Grand potential of free fermions on a three-dimensional net with coordination 4 and 6 at T = 1/4

The infinite net has sites A, B and C in each cell (r₁,r₂,r₃). The bonds are A–A(0,0,1), A–B, A–B(0,0,−1), A–C(1,−1,0), A–C(1,0,−1), B–C, B–C(0,−1,0), C–C(0,0,1) and their translates, where a bare letter means cell 0. Spinless fermions hop with the one-particle matrix h, whose elements are −1 on every bond, at zero chemical potential. With Boltzmann's constant 1, bound W = −T ln 2 − Ω, where Ω is the grand potential per site.

Bounds are rounded outwards (lower ones down, upper ones up), and the gaps between them come from the printed numbers.

Over h's eigenvalues ε, Ω = ⟨ε⟩/2 − T⟨ln 2cosh(ε/2T)⟩. So W is the mean of g(x) = (1/4) ln cosh(2√x) over the spectrum of x = h². As a sum of T ln(1 + x/ν²) over Matsubara frequencies ν, g has derivatives of alternating sign. The absolute entries of h map the site weights (4, 3, 4) to (22, 16, 22), at most 11/2 times as much, so x ≤ 121/4.

Summing the squares in a row of hᵏ gives the diagonal of h²ᵏ.
At A, h²: 6×1² = 6; h⁴: 6² + 4×2² + 18×1² = 70; h⁶: 4×13² + 2×9² + 4² + 8×3² + 26×2² + 26×1² = 1056; h⁸: 70² + 4×36² + 4×23² + 2×21² + 2×20² + 2×19² + 4×18² + 4×16² + 2×9² + 2×7² + 14×6² + 8×5² + 10×4² + 52×3² + 10×2² + 26×1² = 18582.
At B, h²: 4×1² = 4; h⁴: 4² + 20×1² = 36; h⁶: 4×9² + 2×4² + 25×2² + 34×1² = 490; h⁸: 36² + 2×21² + 6×19² + 4×18² + 4×16² + 2×14² + 2×13² + 2×7² + 4×6² + 12×5² + 8×4² + 28×3² + 38×2² + 32×1² = 8500.
At C, h²: 6×1² = 6; h⁴: 6² + 4×2² + 18×1² = 70; h⁶: 4×13² + 2×9² + 8×3² + 26×2² + 30×1² = 1044; h⁸: 70² + 4×36² + 2×23² + 2×22² + 4×19² + 4×18² + 2×17² + 4×16² + 2×9² + 4×7² + 16×6² + 2×5² + 14×4² + 48×3² + 16×2² + 26×1² = 18182.

For k = 0, 1, …, the moments mₖ = ⟨xᵏ⟩ begin 1, 16/3, 176/3, 2590/3, 15088, 891776/3, 19165358/3, 146190138. The means of (121/4 − x)xᵏ begin 299/12, 308/3, 2734/3, 66167/6, 477460/3, 2603622.

A Gauss, Radau or Lobatto rule replaces the spectrum by a few weighted nodes with the same moments up to order K, fixing none, one or both ends of x's range as nodes. The others are the roots of a polynomial that is orthogonal under the weight which vanishes at those ends. The rule integrates a Hermite interpolant of g, whose remainder has one sign, so rules with a node at 0 give lower bounds and the others upper bounds.
K = 1: Lobatto gives (299/363) g(0) + (64/363) g(121/4), so W ≥ 0.454.
   Gauss gives g(16/3), so W ≤ 0.982.
K = 2: Radau gives (17/33) g(0) + (16/33) g(11), so W ≥ 0.720.
   Radau gives 0.9536 g(1232/299) + 0.04642 g(121/4) ≈ 0.803 + 0.120, so W ≤ 0.923.
K = 3: Lobatto gives 0.4413 g(0) + 0.54114 g(1367/154) + 0.017516 g(121/4) ≈ 0 + 0.712 + 0.045, so W ≥ 0.757.
   Gauss, from the roots of 136x² − 2477x + 5232, gives 0.7829 g(2.439) + 0.2171 g(15.77) ≈ 0.4761 + 0.3934, so W ≤ 0.870.
K = 4: Radau, from the roots of 2616x² − 67096x + 314591, gives 0.35035 g(0) + 0.55028 g(6.176) + 0.099371 g(19.47) ≈ 0 + 0.588 + 0.202, so W ≥ 0.790.
   Radau, from the roots of 876020x² − 13047357x + 21719696, gives 0.7037 g(1.909) + 0.2881 g(12.98) + 0.008228 g(121/4) ≈ 0.3649 + 0.4691 + 0.0212, so W ≤ 0.856.
K = 5: Lobatto, from the roots of x² − 20.85x + 77.67, gives 0.3005 g(0) + 0.5320 g(4.856) + 0.16254 g(15.994) + 0.004962 g(121/4) ≈ 0 + 0.4940 + 0.2969 + 0.0128, so W ≥ 0.803.
   Gauss, from the roots of 330653x³ − 11356744x² + 92145360x − 110643362, gives 0.61592 g(1.448) + 0.34125 g(10.16) + 0.042833 g(22.74) ≈ 0.265 + 0.485 + 0.095, so W ≤ 0.845.

Gaps are relative to the last row's midpoint, W ≈ 0.827, and some odd K are skipped.
K | W ≥ | W ≤ | gap/W
6 | 0.814 | 0.840 | 3.1%
7 | 0.818 | 0.836 | 2.2%
8 | 0.821 | 0.834 | 1.6%
10 | 0.8248 | 0.8302 | 0.65%
12 | 0.8261 | 0.8288 | 0.33%
14 | 0.8267 | 0.8281 | 0.17%
These rules and 14 exact moments took 0.3 s. The high-temperature series begins 8/3 − 176/9 + 8288/27 − 2051968/315 ≈ −6224, with growing terms. Over a range of T, K = 8 gives:
T | W ≥ | W ≤
1 | 0.499028 | 0.499044
1/2 | 0.6913 | 0.6928
1/4 | 0.821 | 0.834
1/8 | 0.891 | 0.917
1/16 | 0.926 | 0.961

Now reverse the hopping's sign on the C–C(0,0,1) bonds.
At A, h²: 6×1² = 6; h⁴: 6² + 18×1² = 54; h⁶: 6×9² + 4² + 10×2² + 34×1² = 576.
At B, h²: 4×1² = 4; h⁴: 4² + 20×1² = 36; h⁶: 4×9² + 9×2² + 34×1² = 394.
At C, h²: 6×1² = 6; h⁴: 6² + 18×1² = 54; h⁶: 6×9² + 10×2² + 38×1² = 564.
The moments become 1, 16/3, 48, 1534/3, 18448/3, 243776/3, …, first differing at m₂. With the same K for both models, it takes K = 7 to prove that this lowers Ω, by W ≥ 0.838 against the old bound, W ≤ 0.836.